Bound states of a tree with two attractive vertices and four leads

The wires are AB, AC, BD, EF of length 1; CE, DG, FH of length 2. Half-infinite leads start at C, D, F and G. A continuous ψ has the energy ∫ψ′² + Σαψ(vertex)², with α = −1 at B and G; α = 0 at D, F and H; α = 2 at A, C and E. Count the levels λ = −κ² below the continuum, and bound them.

Bounds on λ and κ are rounded outwards (lower ones down, upper ones up), and for the supersolution κ coth κℓ is rounded down and κ/sinh κℓ up. Percentages and factors come from the printed bounds, and are rounded up.

For given vertex values, named after the vertices, the least energy is approached with ψ linear on the wires and nearly constant on the leads:

4A² + B² + 7C²/2 + 3D²/2 + 7E²/2 + 3F²/2 − G²/2 + H²/2 − 2AB − 2AC − 2BD − CE − DG − 2EF − FH
= −(1/2)(G + D)² + 2(D − B/2)² + (1/2)(B − 2A)² + 2(A − C/2)² + 3(C − E/6)² + (41/12)(E − 12F/41)² + (99/82)(F − 41H/99)² + (29/99)H².

With one negative square, there is exactly one negative level.

Cutting every wire at its midpoint lowers all levels, and forcing ψ = 0 at a vertex's neighbours raises the lowest. Either way, each attractive vertex is left at the centre of a star, whose κ solves one equation.

vertex | cut star | pinned star
B | κ[2 tanh(κ/2)] = 1, κ ≤ 1.044 | unbound: Σ1/ℓ = 2 ≥ 1
G | κ[1 + tanh(κ)] = 1, κ ≤ 0.64 | κ[1 + coth(2κ)] = 1, κ ≥ 0.398

So −1.09 ≤ λ₁ ≤ −0.158.

For given vertex values, the least energy plus κ²∫ψ² is a quadratic form. Its matrix Q has the diagonal α + κ×(leads) + Σκ coth κℓ and the off-diagonals −κ/sinh κℓ. At κ = 0.5, (κ coth κℓ, κ/sinh κℓ) is (1.081, 0.960) for ℓ = 1; (0.656, 0.426) for ℓ = 2. Rounded down and applied to (6, 21, 2, 19, 1, 1, 52, 1), Q gives

A: 4.162×6 − 0.960×(21 + 2) = 2.892
B: 1.162×21 − 0.960×(6 + 19) = 0.402
C: 4.237×2 − 0.960×6 − 0.426×1 = 2.288
D: 2.237×19 − 0.960×21 − 0.426×52 = 0.191
E: 3.737×1 − 0.426×2 − 0.960×1 = 1.925
F: 2.237×1 − 0.960×1 − 0.426×1 = 0.851
G: 0.156×52 − 0.426×19 = 0.018
H: 0.656×1 − 0.426×1 = 0.23

Such a positive vector with no negative row (a supersolution) makes Q positive semidefinite, so λ₁ ≥ −0.25. In general Q has one negative pivot for each level below −κ². Take the pivots from A to H.

At κ = 0.495 they are 4.16, 0.939, 3.96, 1.23, 3.69, 1.98, 0.00095, 0.561, and at 0.494 the negative one is G's −0.0012, so −0.24503 ≤ λ₁ ≤ −0.24403.

Against that upper bound, κ² of the deepest cut star overstates the binding energy by at most a factor of 4.5, and the supersolution, with κ set just above the numerical ground state's, overstates it by at most 2.5%.

With R the inverse of the zero-energy form's matrix, changing one α by −1/Rᵥᵥ makes that form singular, and a level passes through zero.

vertex | α | Rᵥᵥ | the count becomes
A | 2 | 17/29 | 2 for α < 5/17 ≈ 0.294
B | −1 | 126/29 | 2 for α < −155/126 ≈ −1.23
C | 2 | 10/29 | 2 for α < −9/10 ≈ −0.900
D | 0 | 46/29 | 2 for α < −29/46 ≈ −0.630
E | 2 | 12/29 | 2 for α < −5/12 ≈ −0.417
F | 0 | 41/29 | 2 for α < −29/41 ≈ −0.707
G | −1 | −12/29 | 0 for α ≥ 17/12 ≈ 1.42
H | 0 | 99/29 | 2 for α < −29/99 ≈ −0.293